He₆¹¹⁺ as a pentagonal pyramid: a two-sided bound from Temple's inequality, with the next level bounded by Sturmians

An electron moves around these fixed nuclei, with positions (x, y, z) in bohr:
  1: charge 2 at (0, 0, 0.321)
  2: charge 2 at (0.595, 0, −0.064)
  3: charge 2 at (0.184, 0.566, −0.064)
  4: charge 2 at (−0.482, 0.35, −0.064)
  5: charge 2 at (−0.482, −0.35, −0.064)
  6: charge 2 at (0.184, −0.566, −0.064)
E is the ground-state energy. In atomic units, without the constant repulsion between the nuclei, H = −∇²/2 + V, where V is the sum over the nuclei of −(charge)/(distance from the nucleus). Write Δ for ∇².
A variational calculation with many Gaussians gives E ≈ −16.713 (computed). It guides the search, but the proof does not rely on it. The task is to bound E from both sides, without a basis set. Proved bounds are rounded outwards at each step, and the window comes from the printed bounds.

Let E₁ be the next level among states that are even in y, as the lowest one is. On these states (H − E)(H − E₁) ≥ 0, as no level lies between. For a trial state with mean ⟨H⟩ < E₁ and variance σ² = ⟨H²⟩ − ⟨H⟩², that gives
  ⟨H⟩ − σ²/(E₁ − ⟨H⟩) ≤ E ≤ ⟨H⟩ (Temple's inequality).
E₁ may be replaced by a proved lower bound that is still above ⟨H⟩, but not by a variational estimate, which is too high. So first bound E₁ from below.

Let T = (k² − ∇²)/2. By the Birman–Schwinger principle, H has as many levels below −k²/2 as −kT⁻¹V has eigenvalues above k. For one nucleus of charge Z, that operator's eigenvalues are Z/n, and its eigenfunctions are the Sturmians of shell n, which are hydrogen-like orbitals that all have the exponent k. Keep the shells n ≤ N on each nucleus, and raise its other eigenvalues to Z/(N + 1). In the inner product ⟨f|T|g⟩, that gives
  −kT⁻¹V ≤ C + F,
where the number C is the sum of Z/(N + 1) over the nuclei, and F is the sum of Z(1/n − 1/(N + 1)) times the projection on each shell that is kept. F has finite rank, so its eigenvalues are those of a small matrix of the Sturmians' overlaps. These are polynomials times exponentials, such as (1 + kR) exp(−kR) for two 1s Sturmians a distance R apart. If C plus F's second largest eigenvalue on these states is at most k, then E₁ ≥ −k²/2. Each step tries one more shell on each group of nuclei, up to N = 3, and keeps the best if it gains enough. Here are the smallest such k, rounded up, as shells are added, where N is listed for the groups of nuclei {1} and {2, 3, 4, 5, 6}:
  N | size of the matrix | C | k | F's two largest eigenvalues | −k²/2, rounded down
  1, 1 | 4 | 6.000 | 7.03 | 1.149, 1.022 | −24.8
  2, 1 | 7 | 5.667 | 6.77 | 1.394, 1.095 | −23.0
  1, 2 | 15 | 4.333 | 5.78 | 1.886, 1.445 | −16.8 (kept)
  2, 2 | 18 | 4.000 | 5.52 | 2.207, 1.517 | −15.3
  1, 3 | 39 | 3.500 | 5.36 | 2.694, 1.856 | −14.4 (kept)
  2, 3 | 42 | 3.167 | 5.15 | 3.081, 1.976 | −13.3 (kept)
One more step, not shown, raises the bound by less than 5% of its distance from the computed E, so it is not kept. At k = 5.15, the condition was verified in interval arithmetic, which proves E₁ ≥ −13.3.

Terms that are alike share a coefficient, and are written as sums:
  Σ is over all the nuclei
  Σ_A is over nucleus 1
  Σ_B is over nuclei 2, 3, 4, 5 and 6
  Σ_K is over the pairs (1, 2), (1, 3), (1, 4), (1, 5) and (1, 6), 0.71 apart
  Σ_L is over the pairs (2, 3), (2, 6), (3, 4), (4, 5) and (5, 6), 0.70 apart
  Σ_T is over the triples (1, 2, 3), (1, 2, 6), (1, 3, 4), (1, 4, 5) and (1, 5, 6)
Inside a sum, a, b and d are the electron's distances from the first, second and third nucleus. So |∇a| = 1 and Δa = 2/a, and c = ∇a·∇b is the cosine of the angle between the directions to the two nuclei. Also r² = x² + y² + z².

Now take ψ = P, with P a combination of Slater-like functions, so that Hψ = VP − ΔP/2. The variance is the mean square of Hψ/ψ − ⟨H⟩, the deviation of the local energy. The tables of regions show where that is large, but do not steer the search. Each round scans a fixed list of functions, with exponents and constants sized from the variational calculation, skipping any that are nearly combinations of those in use. Of the candidates that do not raise ⟨H⟩ too far, it keeps the one that gives the least σ². The others shown are sampled afterwards, favouring a low σ² or ⟨H⟩ but leaving out near-ties with the one kept. These rounds are only computed, and the last state is then treated rigorously.

Using the computed E, draw an exponent at random near 0.9√(−2E), and round it. Start with equal orbitals on all the nuclei, P = Σ(exp(−5.1a)).
Then ⟨H⟩ ≈ −14.83 and σ² ≈ 130. Temple's correction is about 130/1.5 ≈ 87.

Round 1. The variance comes from these regions:
  region | probability | share of σ² | mean deviation there
  within 0.2 of nucleus 1 | 5% | 12% | 7
  within 0.2 of nucleus 2, 3, 4, 5 or 6 | 21% | 75% | 12
  elsewhere | 74% | 13% | −3.8
Some of the candidates have these Laplacians:
  f = Σ_K((a + b) exp(−2.55a − 2.55b)), Δf = Σ_K((2/a − 5.1(a + b)/a + 2/b − 5.1(a + b)/b − 10.2(1 + c) + 13.005(1 + c)(a + b)) exp(−2.55a − 2.55b)).
  f = Σ_L(ab exp(−7.5a − 7.5b)), Δf = Σ_L((2a/b + 2b/a − 15a(2 + c) − 15b(2 + c) + 2c + 112.5ab(1 + c)) exp(−7.5a − 7.5b)).
  f = Σ_K(exp(−5.1a − 2.55b)), Δf = Σ_K((−10.2/a − 5.1/b + 6.5025(5 + 4c)) exp(−5.1a − 2.55b)).
  f = Σ_L((a + b) exp(−2.55a − 2.55b)), Δf = Σ_L((2/a − 5.1(a + b)/a + 2/b − 5.1(a + b)/b − 10.2(1 + c) + 13.005(1 + c)(a + b)) exp(−2.55a − 2.55b)).
With the coefficients that minimize σ² for each of the 86 candidates, the results include:
  function | its coefficient | ⟨H⟩ | σ²
  Σ_K((a + b) exp(−2.55a − 2.55b)) | 7.1 | −16.481 | 2.37
  Σ_T(exp(−1.7a − 1.7b − 1.7d)) | 19 | −16.666 | 0.804
  Σ_L(ab exp(−7.5a − 7.5b)) | 490 | −15.147 | 45.4
  Σ_K(exp(−5.1a − 2.55b)) | 0.52 | −15.051 | 126
  Σ_L((a + b) exp(−2.55a − 2.55b)) | 8.4 | −16.008 | 5.38
Keep Σ_T(exp(−1.7a − 1.7b − 1.7d)). Rounded, P = Σ(exp(−5.1a)) + 20 Σ_T(exp(−1.7a − 1.7b − 1.7d)).
Then ⟨H⟩ ≈ −16.66 and σ² ≈ 0.81. Temple's correction is about 0.81/3.4 ≈ 0.24.

Round 2. The variance comes from these regions:
  region | probability | share of σ² | mean deviation there
  within 0.2 of nucleus 1 | 6% | 8% | within ±0.05
  within 0.2 of nucleus 2, 3, 4, 5 or 6 | 9% | 9% | 0.2
  elsewhere | 85% | 83% | within ±0.05
Some of the candidates have these Laplacians:
  f = r² exp(−5.1√(0.2 + r²)), Δf = (6 + 26.01r⁴/(0.2 + r²) + 5.1r⁴/((0.2 + r²)√(0.2 + r²)) − 35.7r²/√(0.2 + r²)) exp(−5.1√(0.2 + r²)).
  f = Σ_L(ab exp(−2.55a − 2.55b)), Δf = Σ_L((2a/b + 2b/a − 5.1a(2 + c) − 5.1b(2 + c) + 2c + 13.005ab(1 + c)) exp(−2.55a − 2.55b)).
  f = exp(−5.1√(0.5 + r²)), Δf = (26.01r²/(0.5 + r²) + 5.1r²/((0.5 + r²)√(0.5 + r²)) − 15.3/√(0.5 + r²)) exp(−5.1√(0.5 + r²)).
With the coefficients that minimize σ² for each of the 85 candidates, the results include:
  function | its coefficient | ⟨H⟩ | σ²
  Σ_T((a + b + d) exp(−1.7a − 1.7b − 1.7d)) | 2.8 | −16.687 | 0.342
  r² exp(−5.1√(0.2 + r²)) | 25 | −16.682 | 0.623
  Σ_L(ab exp(−2.55a − 2.55b)) | 4.1 | −16.685 | 0.497
  exp(−5.1√(0.5 + r²)) | 52 | −16.697 | 0.410
Keep Σ_T((a + b + d) exp(−1.7a − 1.7b − 1.7d)). Rounded, P = Σ(exp(−5.1a)) + 10 Σ_T(exp(−1.7a − 1.7b − 1.7d)) + 3 Σ_T((a + b + d) exp(−1.7a − 1.7b − 1.7d)).
Then ⟨H⟩ ≈ −16.69 and σ² ≈ 0.35. Temple's correction is about 0.35/3.4 ≈ 0.10.

Round 3. The variance comes from these regions:
  region | probability | share of σ² | mean deviation there
  within 0.2 of nucleus 1 | 5% | 13% | −0.6
  within 0.2 of nucleus 2, 3, 4, 5 or 6 | 9% | 6% | −0.15
  in between | 86% | 79% | within ±0.05
  over 1 from every nucleus | under 0.5% | 2% | 1.5
Some of the candidates have these Laplacians:
  f = Σ_K(ab exp(−2.55a − 2.55b)), Δf = Σ_K((2a/b + 2b/a − 5.1a(2 + c) − 5.1b(2 + c) + 2c + 13.005ab(1 + c)) exp(−2.55a − 2.55b)).
  f = Σ_B(a² exp(−5.1a)), Δf = Σ_B((6 − 30.6a + 26.01a²) exp(−5.1a)).
  f = Σ_K(exp(−7.5a − 7.5b)), Δf = Σ_K((−15/a − 15/b + 112.5(1 + c)) exp(−7.5a − 7.5b)).
  f = z exp(−5.1√(0.5 + r²))/(0.5 + r²), Δf = (−25.5z/((0.5 + r²)√(0.5 + r²)) − 10z/(0.5 + r²)² + 26.01r²z/(0.5 + r²)² + 25.5r²z/((0.5 + r²)²√(0.5 + r²)) + 8r²z/(0.5 + r²)³) exp(−5.1√(0.5 + r²)).
  f = Σ_A(exp(−10a)), Δf = Σ_A((100 − 20/a) exp(−10a)).
With the coefficients that minimize σ² for each of the 84 candidates, the results include:
  function | its coefficient | ⟨H⟩ | σ²
  exp(−5.1√(0.5 + r²)) | 30 | −16.701 | 0.259
  Σ_K(ab exp(−2.55a − 2.55b)) | −6.0 | −16.693 | 0.241
  Σ_B(a² exp(−5.1a)) | −1.9 | −16.688 | 0.314
  Σ_K(exp(−7.5a − 7.5b)) | −3.3 | −16.688 | 0.338
  z exp(−5.1√(0.5 + r²))/(0.5 + r²) | −32 | −16.701 | 0.214
  Σ_L(exp(−5.1b)/(1 + a) + exp(−5.1a)/(1 + b)) | −0.20 | −16.686 | 0.313
  Σ_A(exp(−10a)) | 0.13 | −16.687 | 0.326
Keep z exp(−5.1√(0.5 + r²))/(0.5 + r²). Rounded, P = Σ(exp(−5.1a)) + 11 Σ_T(exp(−1.7a − 1.7b − 1.7d)) + 2.5 Σ_T((a + b + d) exp(−1.7a − 1.7b − 1.7d)) − 30z exp(−5.1√(0.5 + r²))/(0.5 + r²).
Then ⟨H⟩ ≈ −16.701 and σ² ≈ 0.21. Temple's correction is about 0.21/3.4 ≈ 0.062.

Round 4. The variance comes from these regions:
  region | probability | share of σ² | mean deviation there
  within 0.2 of nucleus 1 | 5% | 18% | −0.7
  within 0.2 of nucleus 2, 3, 4, 5 or 6 | 9% | 12% | within ±0.05
  in between | 86% | 68% | 0.04
  over 1 from every nucleus | under 0.5% | 2% | 1.4
Some of the candidates have these Laplacians:
  f = Σ_B(a exp(−15a)), Δf = Σ_B((2/a − 60 + 225a) exp(−15a)).
  f = Σ_A(a³ exp(−5.1a)), Δf = Σ_A((12a − 40.8a² + 26.01a³) exp(−5.1a)).
  f = Σ_K(exp(−1.02a − 4.08b)), Δf = Σ_K((−2.04/a − 8.16/b + 1.0404(17 + 8c)) exp(−1.02a − 4.08b)).
  f = Σ_A(a² exp(−5.1a)), Δf = Σ_A((6 − 30.6a + 26.01a²) exp(−5.1a)).
With the coefficients that minimize σ² for each of the 83 candidates, the results include:
  function | its coefficient | ⟨H⟩ | σ²
  Σ_B(a exp(−15a)) | 0.59 | −16.7008 | 0.202
  Σ_A(a³ exp(−5.1a)) | −13 | −16.7062 | 0.131
  Σ_K(exp(−1.02a − 4.08b)) | −0.59 | −16.7034 | 0.186
  Σ_A(a² exp(−5.1a)) | −8.3 | −16.7033 | 0.155
Keep Σ_A(a³ exp(−5.1a)). Rounded, P = Σ(exp(−5.1a)) + 10 Σ_T(exp(−1.7a − 1.7b − 1.7d)) + 3.5 Σ_T((a + b + d) exp(−1.7a − 1.7b − 1.7d)) − 40z exp(−5.1√(0.5 + r²))/(0.5 + r²) − 13 Σ_A(a³ exp(−5.1a)).
Then ⟨H⟩ ≈ −16.706 and σ² ≈ 0.13. Temple's correction is about 0.13/3.4 ≈ 0.038.

Round 5. The variance comes from these regions:
  region | probability | share of σ² | mean deviation there
  within 0.2 of nucleus 1 | 5% | 16% | −0.5
  within 0.2 of nucleus 2, 3, 4, 5 or 6 | 9% | 14% | −0.11
  in between | 86% | 63% | 0.04
  over 1 from every nucleus | under 0.5% | 7% | −0.6
Some of the candidates have these Laplacians:
  f = Σ_L(ab exp(−5a − 5b)), Δf = Σ_L((2a/b + 2b/a − 10a(2 + c) − 10b(2 + c) + 2c + 50ab(1 + c)) exp(−5a − 5b)).
  f = Σ_A(a exp(−5.1a)), Δf = Σ_A((2/a − 20.4 + 26.01a) exp(−5.1a)).
  f = Σ_K((a − b)² exp(−2.55a − 2.55b)), Δf = Σ_K((4(a − b)/a − 5.1(a − b)²/a − 4(a − b)/b − 5.1(a − b)²/b + 4(1 − c) + 13.005(1 + c)(a − b)²) exp(−2.55a − 2.55b)).
  f = z² exp(−10√(0.2 + r²)), Δf = (2 + 100r²z²/(0.2 + r²) + 10r²z²/((0.2 + r²)√(0.2 + r²)) − 70z²/√(0.2 + r²)) exp(−10√(0.2 + r²)).
With the coefficients that minimize σ² for each of the 82 candidates, the results include:
  function | its coefficient | ⟨H⟩ | σ²
  Σ_L(ab exp(−5a − 5b)) | 12 | −16.7054 | 0.119
  Σ_A(a exp(−5.1a)) | no gain (meaning under about 1%)
  Σ_K((a + b) exp(−2.55a − 2.55b)) | 3.3 | −16.7084 | 0.0998
  Σ_K((a − b)² exp(−2.55a − 2.55b)) | 0.83 | −16.7074 | 0.108
  z² exp(−10√(0.2 + r²)) | no gain
Keep Σ_K((a + b) exp(−2.55a − 2.55b)). Rounded, P = Σ(exp(−5.1a)) + 10 Σ_T(exp(−1.7a − 1.7b − 1.7d)) + 0.9 Σ_T((a + b + d) exp(−1.7a − 1.7b − 1.7d)) − 46z exp(−5.1√(0.5 + r²))/(0.5 + r²) − 10 Σ_A(a³ exp(−5.1a)) + 3.3 Σ_K((a + b) exp(−2.55a − 2.55b)).
Then ⟨H⟩ ≈ −16.708 and σ² ≈ 0.10. Temple's correction is about 0.10/3.4 ≈ 0.029.

Round 6. The variance comes from these regions:
  region | probability | share of σ² | mean deviation there
  within 0.2 of nucleus 1 | 5% | 5% | −0.23
  within 0.2 of nucleus 2, 3, 4, 5 or 6 | 9% | 21% | −0.25
  in between | 86% | 71% | 0.04
  over 1 from every nucleus | under 0.5% | 3% | −0.3
Some of the candidates have these Laplacians:
  f = z exp(−10√(0.2 + r²)), Δf = (100r²z/(0.2 + r²) + 10r²z/((0.2 + r²)√(0.2 + r²)) − 50z/√(0.2 + r²)) exp(−10√(0.2 + r²)).
  f = Σ_B(a exp(−10a)), Δf = Σ_B((2/a − 40 + 100a) exp(−10a)).
  f = Σ_L(b exp(−5.1a) + a exp(−5.1b)), Δf = Σ_L((2/b − 10.2b/a + 26.01b − 10.2c) exp(−5.1a) + (2/a − 10.2a/b + 26.01a − 10.2c) exp(−5.1b)).
  f = Σ_A(exp(−15a)), Δf = Σ_A((225 − 30/a) exp(−15a)).
With the coefficients that minimize σ² for each of the 81 candidates, the results include:
  function | its coefficient | ⟨H⟩ | σ²
  z exp(−10√(0.2 + r²)) | 76 | −16.7092 | 0.0895
  Σ_B(a exp(−10a)) | 0.65 | −16.7088 | 0.0803
  Σ_L(b exp(−5.1a) + a exp(−5.1b)) | −0.11 | −16.7085 | 0.0944
  Σ_L((a + b) exp(−2.55a − 2.55b)) | 3.5 | −16.7093 | 0.0762
  Σ_A(exp(−15a)) | no gain
Keep Σ_L((a + b) exp(−2.55a − 2.55b)). Rounded, P = Σ(exp(−5.1a)) + 13 Σ_T(exp(−1.7a − 1.7b − 1.7d)) − 7 Σ_T((a + b + d) exp(−1.7a − 1.7b − 1.7d)) − 60z exp(−5.1√(0.5 + r²))/(0.5 + r²) − 11 Σ_A(a³ exp(−5.1a)) + 10.4 Σ_K((a + b) exp(−2.55a − 2.55b)) + 3.5 Σ_L((a + b) exp(−2.55a − 2.55b)).
Then ⟨H⟩ ≈ −16.709 and σ² ≈ 0.077. Temple's correction is about 0.077/3.4 ≈ 0.023.
In one more round, the best candidate cuts σ² by less than 13%, so stop here.

For the last state kept, integration with interval arithmetic on boxes, with separate bounds at the nuclei and far away, gives −16.7113 ≤ ⟨H⟩ ≤ −16.7073 and σ² ≤ 0.0783. Temple's correction is at most 0.0783/3.40 ≤ 0.0231, which proves −16.7344 ≤ E ≤ −16.7073, a window of 0.027.